Zero-point energy of SbH₂ with the exact kinetic energy

In SbH₂, let ρ₁ and ρ₂ be the vectors from the central Sb to the two H atoms, in units of 1.718 Å, and θ the angle between them. Put uᵢ = 1/|ρᵢ|, zᵢ = 1 − uᵢ and d = cos θ + 0.006. With the commonest isotopes and the centre of mass removed, in cm⁻¹,

H = −5.667(∇₁² + ∇₂²) − (0.2173∇₁ + 0.2173∇₂)² + V₁ + V₂ + 5.667(u₁² + u₂²)(1390d² + 140d³) + W,
Vᵢ = 160000zᵢ² − 62000zᵢ³ + 70000zᵢ⁶,
W = −650z₁z₂ − 2300(z₁u₁d + z₂u₂d).

The potential was fitted to B3LYP/def2-TZVPP gradients near equilibrium, except for the sixth powers, which were added to keep each Vᵢ above most of its quadratic term. The rounded numbers define H. Bound the lowest of its levels E₀ ≤ E₁ ≤ … with zero angular momentum and no exchange symmetry imposed. All claims are about this model, not about experiment.

Bounds, including any figure marked "at least", are rounded outwards (lower ones down, upper ones up), and the coefficients of inequalities in the safe direction. Gaps and percentages come from the printed bounds.

Three steps lead to a solvable operator below H. The term with the sum of gradients is the central Sb atom's kinetic energy, which is nonnegative and is dropped. By Sturm's theorem Vᵢ ≥ 131000zᵢ². And completing squares, −650z₁z₂ ≥ −325(z₁² + z₂²) and −2300zᵢuᵢd ≥ −2340zᵢ² − 100·5.667uᵢ²d².

At zero angular momentum ψ depends only on the lengths ρᵢ and on c = cos θ, and on ρ₁ρ₂ψ each −∇ᵢ² acts as −∂²/∂ρᵢ² + uᵢ²L², with L² = −∂_c(1 − c²)∂_c. What is left therefore separates, since both bonds see the same angular operator L² + 1290d² + 140d³. Its lowest levels λ are at least 35.15, 105.91 and 175.59, as found in Legendre polynomials with the potential among high degrees replaced by its minimum.

Each bond is then a Kratzer problem k(−∂²/∂ρ² + λu²) + Dz², with levels D(1 − g/n²) for g = D/k and n = v + ½ + √(g + λ + ¼), v = 0, 1, …. For Sb–H, k = 5.667 and D = 131000 − 325 − 2340 = 128335, so g ≈ 22646.0 and the lowest has n − √g ≈ 0.617573 and an energy of at least 1046.88. Adding the two bonds' energies at the same λ, for quanta (v₁, v₂, angular), gives E₀ ≥ 2093.76 from (0, 0, 0), E₁ ≥ 2882.9 from (0, 0, 1), E₂ ≥ 3655.2 from (0, 0, 2) and E₃ ≥ 3761.97 from (0, 1, 0) (100 ms).

That bound on E₀ is 219 under the best upper bound below, or 9.5% of E₀. In the best trial state below (uncertified), the central atom's kinetic energy accounts for 9 of it, the lowered stretching curves for 169 and the cross terms for 31; the other 10 is gained by relaxing the state.

Now take ρ₁^167.5 exp(−167ρ₁) ρ₂^167.5 exp(−167ρ₂) (1 − cos θ)^19(1 + cos θ)^18 times a polynomial in ρ₁, ρ₂ and cos θ. All integrals are rational multiples of its norm (4.1 s). The Ritz energy ε is an upper bound, and with E₁ ≥ 2882.9 and the variance σ², Temple's lower bound is ε − σ²/(2882.9 − ε), provided that the denominator is positive.

degree | functions | ε | σ² | Temple's bound | gap/E₀
0 | 1 | 2320 | 6943 | 2307 | 0.56%
2 | 10 | 2313.3 | 1473 | 2310.7 | 0.11%
4 | 35 | 2313.015 | 17.17 | 2312.984 | 0.0013%
6 | 84 | 2313.0114 | 1.205 | 2313.0092 | 9.5×10⁻⁵%
8 | 165 | 2313.01122 | 0.1216 | 2313.01100 | 9.5×10⁻⁶%
10 | 286 | 2313.01121 | 0.01614 | 2313.01117 | 1.7×10⁻⁶%

So 2313.01117 ≤ E₀ ≤ 2313.01121 for SbH₂. The harmonic frequencies of this H are 1914.3, 1910.3 and 848.2, and half their sum, 2336.4, is too high by at least 23. The best state has ⟨zᵢ⟩ = 0.00898 and ⟨d⟩ = −0.0010, uncertified.

Gaps and ratios use the printed bounds unless stated. Intermediate decimals and uncertified values are each rounded from full precision. The final lower bound is the row of degree 10.